Bottom of the lowest band, from local energies, in a body-centred tetragonal lattice with space group I4₁

A particle in the infinite continuum has H = −∇² + V, where

V = −4 C₁ − 1.5 C₂
C₁ = sin x sin y
C₂ = cos(2x + y) cos z + cos(x − 2y) sin z

The coordinates are the phases bᵢ·r of the conventional cell's reciprocal basis, so ∇² = ∂x² + ∂y² + 1.5∂z², with energies in units of ħ²b₁²/2m. Reciprocal vectors G = (h, j, l) have integer entries with h + j + l even, and |G|² = h² + j² + 1.5l². Bound the least energy E₀, which is measured from V's mean.

Bounds are rounded outwards (lower ones down, upper ones up). Percentages come from the printed numbers.

Term by term V ≥ −(4×1 + 1.5×2) = −7, and subdividing the cell proves V ≥ v = −5.04. To improve on E₀ ≥ −5.04, write H = (∇ + ∇S)†·(∇ + ∇S) + ε, with S real and periodic. Here ε = V + ∇²S − |∇S|² is the local energy of exp(−S). The first term is nonnegative and annihilates exp(−S), so min ε ≤ E₀ ≤ max ε (Barta).

Build S from C₁ and C₂. Each symmetrized wave C below has −∇²C = tC, so its coefficient in ∇Cᵢ·∇Cⱼ is that in CᵢCⱼ times (tᵢ + tⱼ − t)/2.

wave | t | size at most
C₁ | 2 | 1
C₂ | 6.5 | 2
C₃ = cos x cos z − cos y sin z | 2.5 | 2
C₄ = cos 2x + cos 2y | 4 | 2
C₅ = cos(2x − y) sin z − cos(x + 2y) cos z | 6.5 | 2
C₆ = cos 2x cos 2y | 8 | 1
C₇ = cos 3x cos z − cos 3y sin z | 10.5 | 2
C₈ = cos(3x + 2y) cos z − cos(2x − 3y) sin z | 14.5 | 2
C₉ = cos(3x − y) sin 2z + cos(x + 3y) sin 2z | 16 | 2
C₁₀ = cos(4x + 2y) + cos(2x − 4y) | 20 | 2
C₁₁ = cos(4x + 2y) cos 2z − cos(2x − 4y) cos 2z | 26 | 2

C₁² = 1/4 − (1/4) C₄ + (1/4) C₆, so |∇C₁|² = 1/2 − (1/2) C₆
C₁C₂ = −(1/4) C₃ − (1/4) C₅ + (1/4) C₇ − (1/4) C₈, so ∇C₁·∇C₂ = −(3/4) C₃ − (1/4) C₅ − (1/4) C₇ + (3/4) C₈
C₂² = 1/2 + (1/2) C₉ + (1/4) C₁₀ + (1/4) C₁₁, so |∇C₂|² = 13/4 − (3/4) C₉ − (7/8) C₁₀ − (13/8) C₁₁

For S = s₁C₁ + s₂C₂, ε has mean −0.5 s₁² − 3.25 s₂², and its terms include C₁ times −4 − 2 s₁ and C₂ times −1.5 − 6.5 s₂.

The coefficients −2 and −3/13 would make ∇²S cancel V. Tuned for a term-by-term estimate, S = −0.077 C₁ − 0.23 C₂ gives
ε = −0.1748895 − 3.846 C₁ − 0.005 C₂ + 0.026565 C₃ + 0.008855 C₅ + 0.0029645 C₆ + 0.008855 C₇ − 0.026565 C₈ + 0.039675 C₉ + 0.0462875 C₁₀ + 0.0859625 C₁₁.
The waves add up to at most 4.345 in size, so E₀ ≥ −4.52.

Tuned for the true minimum, S = −0.91 C₁ − 0.19 C₂ gives
ε = −0.531375 − 2.18 C₁ − 0.265 C₂ + 0.25935 C₃ + 0.08645 C₅ + 0.41405 C₆ + 0.08645 C₇ − 0.25935 C₈ + 0.027075 C₉ + 0.0315875 C₁₀ + 0.0586625 C₁₁.
At (π/2, π/2, 0), ε ≈ −2.36, and subdivision proves −2.39 ≤ ε ≤ 2.3 everywhere.

Since min ε is concave in S, it can be maximized numerically, and then proved by subdivision. The listed waves join S in order of their terms' sizes in the last ε above. The shortfall is measured from the upper end of −1.7048 ≤ E₀ ≤ −1.7047, which Ritz's method and a Schur complement give in 489 fully symmetric functions (the ground state is positive, so it has that symmetry).

waves in S | rounded coefficients of C₁, C₂ | E₀ ≥ | relative shortfall | time
C₁ and C₂ | −0.90, −0.19 | −2.386 | 40% | 0.4 s
+ C₃, C₈ | −1.1, −0.20 | −2.260 | 33% | 0.3 s
+ C₅, C₆, C₇ | −1.4, −0.18 | −1.976 | 16% | 2.3 s
+ C₄, C₉, C₁₀, C₁₁ | −1.4, −0.19 | −1.903 | 12% | 0.7 s
+ 11 more from the previous row's ε | −1.4, −0.21 | −1.832 | 7.5% | 0.9 s
+ 22 more from the previous row's ε | −1.5, −0.22 | −1.777 | 4.2% | 1.6 s

Add one wave to C₁ and C₂ and optimize again, for six of the nine others. C₃ with a rounded coefficient of 0.081 gives E₀ ≥ −2.289 (removing 14% of the shortfall), C₅ with 0.015 gives −2.361 (3.7%), C₆ with 0.047 gives −2.313 (11%) and C₈ with −0.019 gives −2.266 (18%). C₇ and C₁₁ each remove little or nothing.

Second-order perturbation theory gives −4²×(1/4)/2 − 1.5²×(1/2)/6.5 ≈ −2.173, which is provably too low, by about 27% of |E₀|.